Size consistency of a 2-RDM bound: 4 electrons in 4 orbitals of silylacetylene with its C1–C2–Si angle at 100°, far from the out-of-plane π and unpaired electrons of the thioformyl radical with its C–H bond stretched to 1.20 Å

A. Silylacetylene (C₂H₄Si, SMILES C#C[SiH3], with its heavy atoms numbered from the left), with its C1–C2–Si angle set to 100°. Bond lengths in Å: C1–C2 1.20; C2–Si 1.85. We keep 4 electrons in 4 localized RHF/cc-pVDZ orbitals, and freeze the other 26. Filled in the mean field: 1 = sp(C2) + sp(Si), 2 = π(C1–C2). Empty: 3 = π*(C1–C2), 4 = σ*(C2–Si).

B. The thioformyl radical (CHS, SMILES [CH]=S), with its C–H bond stretched from 1.08 to 1.20 Å. It lies in the xy plane. Bond lengths in Å: C–S 1.56. We keep 3 electrons in 3 localized ROHF/6-31G* orbitals of the doublet, and freeze the other 20. Filled in the mean field: 5 = πz(C–S). Half filled: 6 = π*(C–S). Empty: 7 = πz*(C–S).

H = Σ h_pq E_pq + ½ Σ (pq|rs)(E_pq E_rs − δ_qr E_ps), where E_pq = a_p†a_q + b_p†b_q, and a and b annihilate up and down electrons. Our bounds are for this finite model, defined by these rounded integrals, with h_pq = h_qp, (pq|rs) = (qp|rs) = (rs|pq) and all others zero. All energies are in millihartree.
h11 = −1823, h22 = −1643, h33 = −1361, h44 = −963, h55 = −1191, h66 = −1069, h77 = −986, h14 = −152, h23 = 175, h57 = −60
(11|11) = 571, (11|22) = 380, (11|33) = 448, (11|44) = 380, (22|22) = 472, (22|33) = 476, (22|44) = 301, (33|33) = 522, (33|44) = 327, (44|44) = 391, (55|55) = 416, (55|66) = 347, (55|77) = 402, (66|66) = 480, (66|77) = 420, (77|77) = 471
(12|12) = 22, (13|13) = 50, (14|14) = 48, (23|23) = 127, (24|24) = 8, (34|34) = 13, (56|56) = 12, (57|57) = 112, (67|67) = 28
(11|14) = 92, (11|23) = −108, (22|14) = 33, (22|23) = 12, (33|14) = 59, (33|23) = −25, (44|14) = 28, (44|23) = −57, (55|57) = −11, (66|57) = 77, (77|57) = 70
(12|13) = −29, (12|24) = 5, (12|34) = −12, (13|24) = −10, (13|34) = 19, (14|23) = −37, (24|34) = −7, (56|67) = 11

A and B are so far apart that they don't interact, but we treat them as one system, so N = 7. Does the error of a lower bound add over the two, and how cheaply can we bound the energy E of the lowest doublet to within 0.3, using no density matrix that covers a whole molecule? The variational 2-RDM (two-electron reduced density matrix) lower bound, or bootstrap, is a semidefinite program. Its unknowns are the one- and two-body moments (expectation values), and it minimizes ⟨H⟩ under conditions that the true state meets. The moments that it finds, the minimizer, need not be those of any state. They can be taken real, and averaged over spin rotations, the changes of orbitals' signs that leave H unchanged and a common phase of A's orbitals. For an open shell, averaging over rotations makes the program smaller but the bound weaker. We start with the sum rules ⟨N⟩ = 7, ⟨E_pq N⟩ = 7⟨E_pq⟩ and ⟨S²⟩ = ¾, and with ⟨O†O⟩ ≥ 0 for every O that removes two electrons (the P condition), adds two (Q) or moves one (G). At each step we try further conditions, going on to larger ones, up to a limit, if none gains much. We shortlist them by their results, and from that list keep the cheapest that meets the target, or else the cheapest that gains at least three quarters as much as the best.

For orbital 1, say, n1 = E11, m1 = 2 − n1, S1 is its spin, and s1 and d1 project on single and double occupation. A configuration lists the number of electrons in each orbital. The upper bound comes from a trial state, here the lowest doublet eigenvector, at −6815.130. Its main configurations, with their weights rounded down, are 2200210 92.7%, 2200012 3.4%, 2020210 1.9%, 2200111 0.93%, 1111210 0.32%, 0220210 0.17%. Numbers are computed in floating point unless they are called proved. Proved bounds are rounded outwards. Unproved energies and gains can be off by 1 in their last digit, as we round them so that they add up. Working uses the printed numbers, an expectation value given without working uses the unrounded moments, and a 0 may be a small number rounded.

The best way to share the electrons is A with 4 electrons and spin 0, at −4439.348, and B with 3 electrons and spin ½, at −2375.782. On each alone, P, Q and G leave gaps of 0.724 and 0.630, which add up to 1.354. H has no terms that link A and B, so equally good minimizers can differ in the moments that do, and a difference or violation there may cost no energy.

Step 1. P, Q and G give −6817.735, which leaves a gap of 2.605. We show a few of the moments, rounded, in units of 10⁻⁴. We mostly pick ones that differ a lot from the trial state's, or that a test below depends on.
moment | meaning | trial state | minimizer
d7 | πz*(C–S) of B doubly occupied | 359 | 410
S2·S6 | spin correlation of π(C1–C2) of A and π*(C–S) of B | 0 | −131
S2·S7 | spin correlation of π(C1–C2) of A and πz*(C–S) of B | 0 | −2
S5·S6 | spin correlation of πz(C–S) of B and π*(C–S) of B | −71 | 72
S6·S7 | spin correlation of π*(C–S) of B and πz*(C–S) of B | 8 | 158
E41² | a pair from orbital 1 to σ*(C2–Si) of A | −748 | −926
E75² | a pair from πz(C–S) of B to πz*(C–S) of B | −3702 | −3917
Against the trial state, the minimizer changes the terms of H that move no electrons by +2.70. Among the others, it saves most on moving a pair from πz(C–S) of B to πz*(C–S) of B (−2.40), then a pair from orbital 1 to σ*(C2–Si) of A (−0.86), then a pair from orbital 1 to π*(C1–C2) of A (−0.80).

From the trial state to the minimizer, A's mean number of electrons goes 4.0000 → 3.9991, its variance 0.0000 → 0.0009 and its squared spin 0.0000 → 0.0014. A's energy changes by −0.842, and B's by −1.763.

At each step we separately build a bound on each molecule's own energy, and may reserve a numbered test for one of them, even if other kinds of test promise more. To find the other numbered tests, we scan thousands of simple inequalities at the minimizer, and pick a few that it breaks, favouring short ones with a large estimated gain.

(1) The spin of π*(C–S) of B can couple to πz*(C–S) of B only while that holds one electron, and S6·S7 is −¾ in a singlet and ¼ in a triplet. So S6·S7 ≤ ¼ s7.
⟨¼ s7 − S6·S7⟩ = ¼(84) − 158 = −137, which is impossible. The trial state gives 16.5.

(2) While πz*(C–S) of B holds one electron, the other orbitals have spin 0 or 1, to make ½ in all. Then S7·S = ½(S² + S7² − (S − S7)²) is ¾ or −¼. So S7·S ≤ ¾ s7.
⟨S7·S⟩ = ⟨¾ s7 + S1·S7 + S2·S7 + S3·S7 + S4·S7 + S5·S7 + S6·S7⟩ = ¾(84) + (−2) + (−2) + (−2) + (−2) + (−13) + 158 = 200
⟨¾ s7 − S7·S⟩ = ¾(84) − 200 = −137, which is impossible. The trial state gives 0.9.

Erdahl's T1 condition is ⟨O†O + OO†⟩ ≥ 0 for any sum O of products of three annihilators. The three-body terms cancel. T2 is like T1, but for products of a creator followed by two annihilators. T2′ extends T2 by letting each of its two squares add its own single annihilators, on any of the same orbitals, to O. Braces limit O to some orbitals. Three sets in braces give the orbitals for each of O's three factors. We can ask that a few orbitals have a positive reduced density matrix, with only the electron numbers and spins that the other orbitals can complete. Its higher moments are new unknowns, shared with any other condition on those orbitals.
A condition's cost is its number of Lagrange multipliers: one for an equation or inequality, and r(r + 1)/2 for each spin block with r rows, which makes 3724 for P, Q and G. Its least eigenvalue is that of its matrix at the current minimizer, in the moments' units, with a row for each distinct product of operators. Its gain is the rise in the bound when we add it and solve again. A density matrix has a row for each allowed state. Higher moments are chosen to make the least eigenvalue as large as possible, even where kept conditions share them.
We usually include T1 or T2 on one whole molecule, drawn at random. To search for good orbitals for another condition, we estimate the gains of many choices, solve with up to three of the most promising, and list the best. Other candidates may just take the orbitals of a numbered test. In all we solve with 16 conditions, and list 9.
condition | cost | least eigenvalue | gain
(2) alone | 1 | – | 0.609
(2) for every choice of orbitals | 7 | – | 0.613
density matrix of {6,7} | 15 | −69 | 0.949
T2 on {6,7} | 39 | −172 | 0.522
T2′ on {6}†{5,7}{5,7} | 56 | −204 | 1.128
density matrix of {1,6,7} | 105 | −17 | 0.950
T2 on {5,7}†{5,6}{6,7} | 126 | −212 | 1.586
T1 on {1,2,3,4} | 220 | −24 | 1.025
T1 on {1,2}{2,3,4}{2,4,6} | 345 | −45 | 1.316
We keep T2 on {5,7}†{5,6}{6,7}, and the gap falls to 1.019.

Step 2.
moment | meaning | trial state | minimizer
d3 | π*(C1–C2) of A doubly occupied | 227 | 235
n3 | electrons in π*(C1–C2) of A | 489 | 487
m2m5 | holes in π(C1–C2) of A times holes in πz(C–S) of B | 37 | 239
n4n7 | electrons in σ*(C2–Si) of A times electrons in πz*(C–S) of B | 5 | 184
E41² | a pair from orbital 1 to σ*(C2–Si) of A | −748 | −929

A's mean number of electrons goes 4.0000 → 3.9996, its variance 0.0000 → 0.0004 and its squared spin 0.0000 → 0.0005. A's energy changes by −0.9672, and B's by −0.0515.

(3) The spin of π*(C1–C2) of A can't pair fully with π(C1–C2) of A and σ*(C2–Si) of A at once. They have spin j ≤ 1, and its product with a spin ½ is at least −(j + 1)/2. So S3·(S2 + S4) ≥ −s3.
⟨s3 + S2·S3 + S3·S4⟩ = 18 + (−17) + (−14) = −13, which is impossible. The trial state gives 0.7.

(4) W = S2·S3 − 3 S1·S3 vanishes unless π*(C1–C2) of A has an unpaired electron. If only orbital 2 has one too, W ≥ −¾, and if only 1 has, W ≥ −¾. If both have, W is −½ in the quartet and ½ ± ½√13 in the doublets. So, rounding down, W ≥ −(11/8) s3.
⟨(11/8) s3 + S2·S3 − 3 S1·S3⟩ = (11/8)(18) + (−17) − 3(13) ≈ −31, which is impossible. The trial state gives 5.1.

(5) Let F be the part of H on molecule A.
Diagonalizing it for each number of electrons and spin that can occur there, and rounding down to eighths, shows that F is at least: (0, 0) 0, (1, ½) −1849.125, (2, 0) −3100, (2, 1) −3150.25, (3, ½) −3991.875, (3, 3/2) −3731.875, (4, 0) −4439.375, (4, 1) −4152.375, (4, 2) −3746, (5, ½) −4120.875, (5, 3/2) −3797.5, (6, 0) −3435, (6, 1) −3475.5, (7, ½) −2418.5, (8, 0) −912.
With X = n1 + n2 + n3 + n4 − 4 and T = S1 + S2 + S3 + S4, it follows that F ≥ L = −4440.125 − 207 X + 175 X² + 87 T². This is a subsystem constraint.
As plain numbers, the minimizer has ⟨F⟩ = −4440.32, ⟨X⟩ = −0.0004, ⟨X²⟩ = 0.0004 and ⟨T²⟩ = 0.0005, so ⟨F − L⟩ = −4440.32 + 4440.125 + 207(−0.0004) − 175(0.0004) − 87(0.0005) ≈ −0.39, which is impossible. The trial state gives 0.78. Mixing in 0.39/1.17 ≈ 33% of the trial state would repair it, so alone it can close at most that much of the gap.

We solve with 16 conditions, and list 10.
condition | cost | least eigenvalue | gain
(5) alone | 1 | – | 0.173
T2 on {1,3} | 39 | −8.6 | 0.089
T2′ on {1,3} | 81 | −18 | 0.164
density matrix of {2,3,4} | 105 | −1.9 | 0.324
density matrix of {1,2,3} | 105 | −1.5 | 0.650
T1 on {1,2}{1,2,3}{2,3,4} | 146 | −17 | 0.886
(4) for every choice of orbitals | 210 | – | 0.164
T1 on {1,2,3,4} | 220 | −21 | 0.924
T1 on {1,2}{2,3,4}{2,4,6} | 345 | −17 | 0.787
T2 on {1,3,4}†{2,3}{1,2,3} | 345 | −19 | 0.529
We keep T1 on {1,2}{1,2,3}{2,3,4}, and the gap falls to 0.133.

In place of our additions, the density matrices of {1,2,3,4} and {5,6,7} would treat each molecule exactly, cost 1048 and leave 0.000. Since H conserves A's number of electrons, we could also fix it with further sum rules, and take the least of the bounds for all possible numbers. For those nearest the trial state's, P, Q and G alone then give −6285.734 for 3, −6817.322 for 4 and −6143.640 for 5.

Our two additions cost 272, and meet the target. Leaving out each addition in turn would lose 1.509 and 0.886. For comparison, P, Q and G would leave 0.049 with all of T1 at a cost of 6958, or 0.000 with all of T2′ at a cost of 74781.

For the member of the multiplet with Sz = S, which S₊ annihilates, instead of the average over rotations, P, Q and G alone would cost 10675 and leave an energy gap of 0.969.

For the conditions that we kept, the Lagrange multipliers write H as a constant plus terms with nonnegative expectation values (a sum-of-squares certificate, too long to print). Rounding them and the trial state, checking in exact arithmetic and rounding the result outwards proves −6815.263 ≤ E ≤ −6815.130.
Evaluating the certificate in the trial state shows where the remaining gap is, rounded so as to add up: 0.009 in P, 0.014 in Q, 0.091 in G, 0.015 in T2 on {5,7}†{5,6}{6,7} and 0.004 in T1 on {1,2}{1,2,3}{2,3,4}.